Ground-space overlaps and the gap of an AKLT chain with biaxial anisotropy

On an infinite chain with the Cartesian spin-1 states |x⟩, |y⟩, |z⟩, Ω has amplitudes ⋯A(s₁)A(s₂)⋯, where
A(x) = [[0,1], [1,0]]
A(y) = [[0,2], [−2,0]]
A(z) = [[4,0], [0,−4]]
In H = Σhᵢ, each h projects 2 adjacent sites on the kernel of their density matrix in Ω. Bound the bulk gap Δ.

All bounds are rounded outwards (lower ones down, upper ones up). Percentages come from the printed bounds.

The entries of A(s₁)A(s₂) give the 2-site states that occur in Ω:
(1,1): |xx⟩ − 2|xy⟩ + 2|yx⟩ − 4|yy⟩ + 16|zz⟩
(1,2): −4|xz⟩ − 8|yz⟩ + 4|zx⟩ + 8|zy⟩
(2,1): 4|xz⟩ − 8|yz⟩ − 4|zx⟩ + 8|zy⟩
(2,2): |xx⟩ + 2|xy⟩ − 2|yx⟩ − 4|yy⟩ + 16|zz⟩
They span 4 of 9 dimensions. Products of length 2 span all 2×2 matrices and 3 sites have exactly 4 zero-energy states. So on any longer stretch those differ only by their end indices, and Ω is the infinite chain's only one.

Lower bounds. Let εₘ be the least nonzero level of m consecutive terms with open ends. Terms more than 1 apart commute, so their products are ≥ 0, and ‖h‖ ≤ 1. Squaring the block and adding its translates, as Knabe did, then gives Δ ≥ (mεₘ − 1)/(m − 1), which no length below makes positive. A semidefinite program also finds a γ for which H² − γH splits into positive m-term pieces and positive distant products, so Δ ≥ γ.
m | largest matrix | εₘ ≥ | unknowns in the program | γ | seconds
2 | 7 | 1/2 | 6 | none | 0.01
3 | 21 | 0.2946 | 78 | 0.00255 | 0.04
4 | 61 | 0.1939 | 780 | 0.00368 | 0.4
5 | 183 | 0.1376 | 7260 | 0.00425 | 65
6 | 547 | 0.1031 | – | not run | 0.9

The transfer map E(X) = ΣA(s)XA(s)ᵀ is [[16,5], [5,16]] on X₁₁,X₂₂ and [[−16,−3], [−3,−16]] on X₁₂,X₂₁. From (x + 19)(x + 13)(x − 11)(x − 21) = 0 its top eigenvalue is λ = 21, with left eigenvector L = diag(1, 1) and right R = diag(1, 1). The next in modulus is −19, so the correlation length is 9.99.

Inner products of n-site ground states are entries of Eⁿ, here block by block:
E²: [[281,160], [160,281]]; [[265,96], [96,265]]
E³: [[5296,3965], [3965,5296]]; [[−4528,−2331], [−2331,−4528]]
They fix δ = ‖G_XY G_YZ − G_XYZ‖, where G projects on the zero-energy states of adjacent stretches X, Y, Z. Following Fannes, Nachtergaele and Werner, cover the chain by blocks XY of m terms, s = |X| = |Z| sites apart. Each is at least εₘ(1 − G), and those projectors add up to an operator with gap at least 1 − 2δ. Averaging over the s placements gives Δ ≥ (s/m)εₘ(1 − 2δ):
2+1+2 sites: δ ≤ 0.663, no bound
2+2+2 sites: δ ≤ 0.492, Δ ≥ (2/3)·0.2946·0.016 ≥ 0.00314
3+2+3 sites: δ ≤ 0.586, no bound
3+3+3 sites: δ ≤ 0.479, Δ ≥ (3/5)·0.1376·0.042 ≥ 0.00346
4+3+4 sites: δ ≤ 0.542, no bound
Nachtergaele's martingale method instead sorts an excitation by the leftmost site Z at which it leaves the ground space. If YZ has n sites and m terms, X is infinite and δ√n < 1, then Δ ≥ εₘ(1 − δ√n)²/m:
∞+2+1 sites: δ ≤ 0.52, δ√3 ≤ 0.901, Δ ≥ 1/2·0.099²/2 ≥ 0.00245
∞+3+1 sites: δ ≤ 0.426, δ√4 ≤ 0.852, Δ ≥ 0.2946·0.148²/3 ≥ 0.00215
∞+4+1 sites: δ ≤ 0.359, δ√5 ≤ 0.803, Δ ≥ 0.1939·0.197²/4 ≥ 0.00188
∞+5+1 sites: δ ≤ 0.309, δ√6 ≤ 0.757, Δ ≥ 0.1376·0.243²/5 ≥ 0.00162
∞+6+1 sites: δ ≤ 0.27, δ√7 ≤ 0.715, Δ ≥ 0.1031·0.285²/6 ≥ 0.00139

One site has density matrix [[1,0,0], [0,4,0], [0,0,16]]/21. A single mode Σₓe^(ikx)(Oₓ − ⟨O⟩)Ω is orthogonal to Ω, so Δ is at most its energy f/S, where f and S are the Fourier sums over all x of ⟨O₀†HOₓ⟩ and of the connected Cₓ = ⟨O₀†Oₓ⟩. Cₓ and S come from unrounded values. Leaving out each O that repeats a bound:
O | ⟨O⟩ | C₀, C₁, C₂ | f | k | S | Δ ≤
|x⟩⟨x| | 1/21 | 20/441, 0, 0 | 0.04987 − 0.04083 cos k | 0 | 20/441 | 0.200
|x⟩⟨y| | 0 | 4/21, −4/441, −44/9261 | 24016/120393 − (15280/120393) cos k | 0 | 16/105 | 10/21
|x⟩⟨z| | 0 | 16/21, −16/441, 208/9261 | 0.798 + 0.363 cos k | π | 20/21 | 0.457
|y⟩⟨y| | 4/21 | 68/441, 0, 0 | 26788/120393 − (10340/120393) cos k | 0 | 68/441 | 0.887
|y⟩⟨z| | 0 | 16/21, −64/441, 0.131 | 0.890 + 0.271 cos k | π | 80/21 | 0.163
|z⟩⟨x| | 0 | 1/21, −16/441, 208/9261 | 0.0159 − 0.0113 cos k | π | 5/21 | 0.115
|z⟩⟨y| | 0 | 4/21, −64/441, 0.131 | 0.0634 + 0.00914 cos k | π | 68/21 | 0.0168
|z⟩⟨z| | 16/21 | 80/441, 0, 0 | 0.2537 − 0.1091 cos k | 0 | 80/441 | 0.798
Optimizing a plane wave of one tensor that replaces the A's on 1, 2, 3, 4, 5 sites (8, 24, 72, 216, 648 parameters, 2 s) gives Δ ≤ 0.00499, 0.00499, 0.00499, 0.00499, 0.00499 at k = π.

So 0.00425 ≤ Δ ≤ 0.00499, a width of 15% of the upper bound. Overlapping blocks reach 69% of the upper bound, and the martingale method 49%.